The saturation field of the two-orbital Kanamori model on the square lattice

Spin-½ electrons move on an infinite two-dimensional lattice. Each site i also has a second orbital, labelled i′. The bond vectors, in the lattice basis, are (1,0), (0,1). Each site has four bonds.

  H = Σ_bonds [−t T_ij − t′ T_i′j′] + Σ_sites [(U/2) q_i² + (U₂/2) q_i′² + ε′ q_i′ + U′ q_i q_i′ − J_H(2 S_i·S_i′ + (1/2) q_i q_i′ − P_ii′)],

with T_ij = Σ_σ (c†_iσ c_jσ + h.c.), q_i = n_i − 1, S_i the spin at i and P_ij = c†_i↑ c†_i↓ c_j↓ c_j↑ + h.c. Here t = 1, t′ = 0.5, U = 8, U₂ = 8, ε′ = 1, U′ = 4 and J_H = 2. There are n = 2 electrons per site. A field adds −ω times the total Sᶻ. What is the least ω = ω_c at which the state with all spins up is a ground state?

Bounds are rounded outwards (lower ones down, upper ones up), and Lanczos's values of Δ up. Percentages come from the printed bounds.

A lower bound on ω_c. The polarized state cannot hop, and is an eigenstate of H with energy −1 per site. If one flipped spin changes H by Δ, a dilute gas of them wins for ω < −Δ. Apply 3 S⁻_i + 2 S⁻_i′, summed over the cells R with phase exp(ik·R) at k = (π, π). Lanczos's recursion from this state has the diagonal elements 2/13, 14706/1417, ≈10.186, ≈9.3800, ≈9.4618 and squared couplings 2180/169, ≈17.911, ≈16.746, ≈20.078. Numbers marked ≈ are rounded from exact fractions, which the later steps use. Two vectors give Δ ≤ −0.9816, and further ones −1.1437, −1.1734 and −1.1812.
A larger basis has every configuration, up to translation, that H reaches in a few steps from a flip within one site. With 100 of them, the lowest Δ is about 0.000 at k = (0, 0), −0.254 at (0, π/2), −0.514 at (0, π), −0.260 at (π/3, π/3), −0.849 at (2π/3, 2π/3), −0.841 at (π, π/2) and −1.178 at (π, π). At k = (π, π) the proved bounds are:
steps | configurations | ω_c is at least
1 | 20 | 0.9836
2 | 52 | 1.1505
3 | 100 | 1.1778
4 | 164 | 1.1823
6 | 340 | 1.1832
Going on to 884 configurations adds nothing at this precision.
The flip can also fall apart. A hole at k = (π, π) changes H by at most 1.0000, and a distant down electron at k = (0, 0) by at most 1.0000, which together prove nothing.

An upper bound. Spread the terms of one cell of H − ωSᶻ − μ Σ (q_i + q_i′) over equivalent places in a cluster operator h. The whole is then a positive sum of symmetric copies of h, so if all spins up is lowest in each, it is an exact ground state. The table has the least ω for which this was proved, with each type of term's total shared equally and with the shares optimized. Sites are named by position, so 10 is the site at (1,0).
row | sites | bonds | equal weights | optimized | excess over 1.1832 | seconds
(a) | 00 01 | 1 | 3.607 | 3.607 | 205% | <0.1
(b) | 00 01 10 | 2 | 3.397 | 2.695 | 128% | 0.9
(c) | 00 01 10 11 | 4 | 2.362 | 2.362 | 99.6% | 8
(d) | 00 01 02 11 | 3 | 3.736 | 2.204 | 86% | 15

Row (a), with sites numbered from 1 as listed, has bonds 12. At ω = 3.61 and μ = 0, take
  h = −2 T_12 − T_1′2′ + 2(P_11′ + P_22′)/2 − 4(S_1·S_1′ + S_2·S_2′)/2 + 4(q_1² + q_2²)/2 + 4(q_1′² + q_2′²)/2 + 3(q_1 q_1′ + q_2 q_2′)/2 + (q_1′ + q_2′)/2 − 3.61(Sᶻ_1 + Sᶻ_2)/2 − 3.61(Sᶻ_1′ + Sᶻ_2′)/2.
All spins up has −4.61. With Sᶻ lower by ½, 1, 3/2, … the lowest levels exceed that by about 1.40, 0.002, 1.54, 0.93, 3.35, 3.61, 6.82, 7.22. So ω_c ≤ 3.61. The table's 3.607 has a separate certificate, not shown, with less rounded coefficients.

Row (b) has bonds 12 13. At ω = 2.7 and μ = 0.084, take
  h = −2(T_12 + T_13)/2 − (T_1′2′ + T_1′3′)/2 + 1.382 P_11′ + 0.618(P_22′ + P_33′)/2 − 2.71 S_1·S_1′ − 1.29(S_2·S_2′ + S_3·S_3′)/2 + 3.084 q_1² + 0.916(q_2² + q_3²)/2 + 3.821 q_1′² + 0.179(q_2′² + q_3′²)/2 + 1.931 q_1 q_1′ + 1.069(q_2 q_2′ + q_3 q_3′)/2 + 0.309 q_1′ + 0.607(q_2′ + q_3′)/2 − 0.028 q_1 − 0.056(q_2 + q_3)/2 − 1.174 Sᶻ_1 − 1.526(Sᶻ_2 + Sᶻ_3)/2 − 1.694 Sᶻ_1′ − 1.006(Sᶻ_2′ + Sᶻ_3′)/2.
All spins up has −3.7. The levels exceed that by about 0.10, 0.002, 0.003, 0.13, 0.13, 0.59, 1.01, 1.36, 2.84, 3.28, 4.96, 5.40. So ω_c ≤ 2.7. The table's 2.695 has a separate certificate.

Row (c) has bonds 12 13 24 34. At ω = 2.37 and μ = 0, take
  h = −2(T_12 + T_13 + T_24 + T_34)/4 − (T_1′2′ + T_1′3′ + T_2′4′ + T_3′4′)/4 + 2(P_11′ + P_22′ + P_33′ + P_44′)/4 − 4(S_1·S_1′ + S_2·S_2′ + S_3·S_3′ + S_4·S_4′)/4 + 4(q_1² + q_2² + q_3² + q_4²)/4 + 4(q_1′² + q_2′² + q_3′² + q_4′²)/4 + 3(q_1 q_1′ + q_2 q_2′ + q_3 q_3′ + q_4 q_4′)/4 + (q_1′ + q_2′ + q_3′ + q_4′)/4 − 2.37(Sᶻ_1 + Sᶻ_2 + Sᶻ_3 + Sᶻ_4)/4 − 2.37(Sᶻ_1′ + Sᶻ_2′ + Sᶻ_3′ + Sᶻ_4′)/4.
All spins up has −3.37. The levels exceed that by about 0.55, 0.002, 0.70, 0.32, 1.24, 0.76, 1.72, 1.28, 2.31, 1.94, 3.01, 2.69, 3.67, 3.56, 4.69, 4.74. So ω_c ≤ 2.37. The table's 2.362 has a separate certificate.

Row (d) has bonds 12 23 24. At ω = 2.21 and μ = 0.156, take
  h = −2(T_12 + T_23 + T_24)/3 − (T_1′2′ + T_2′3′ + T_2′4′)/3 + 0.625(P_11′ + P_33′ + P_44′)/3 + 1.375 P_22′ − 1.401(S_1·S_1′ + S_3·S_3′ + S_4·S_4′)/3 − 2.599 S_2·S_2′ + 1.031(q_1² + q_3² + q_4²)/3 + 2.969 q_2² + 0.223(q_1′² + q_3′² + q_4′²)/3 + 3.777 q_2′² + 1.087(q_1 q_1′ + q_3 q_3′ + q_4 q_4′)/3 + 1.913 q_2 q_2′ + 0.631(q_1′ + q_3′ + q_4′)/3 + 0.213 q_2′ − 0.117(q_1 + q_3 + q_4)/3 − 0.039 q_2 − 1.242(Sᶻ_1 + Sᶻ_3 + Sᶻ_4)/3 − 0.968 Sᶻ_2 − 0.86(Sᶻ_1′ + Sᶻ_3′ + Sᶻ_4′)/3 − 1.35 Sᶻ_2′.
All spins up has −3.21. The levels exceed that by about 0.06, 0.002, 0.003, 0.07, 0.06, 0.14, 0.13, 0.45, 0.62, 0.86, 1.12, 1.29, 2.59, 2.81, 4.17, 4.42. So ω_c ≤ 2.21. The table's 2.204 has a separate certificate.

Row (d) is best, and equal weights reach only 2.362. Result: 1.1832 ≤ ω_c ≤ 2.204. So no larger complex can lie more than 1.0208 per flip below the best of the trial states. The upper bound comes from the separate certificate for row (d).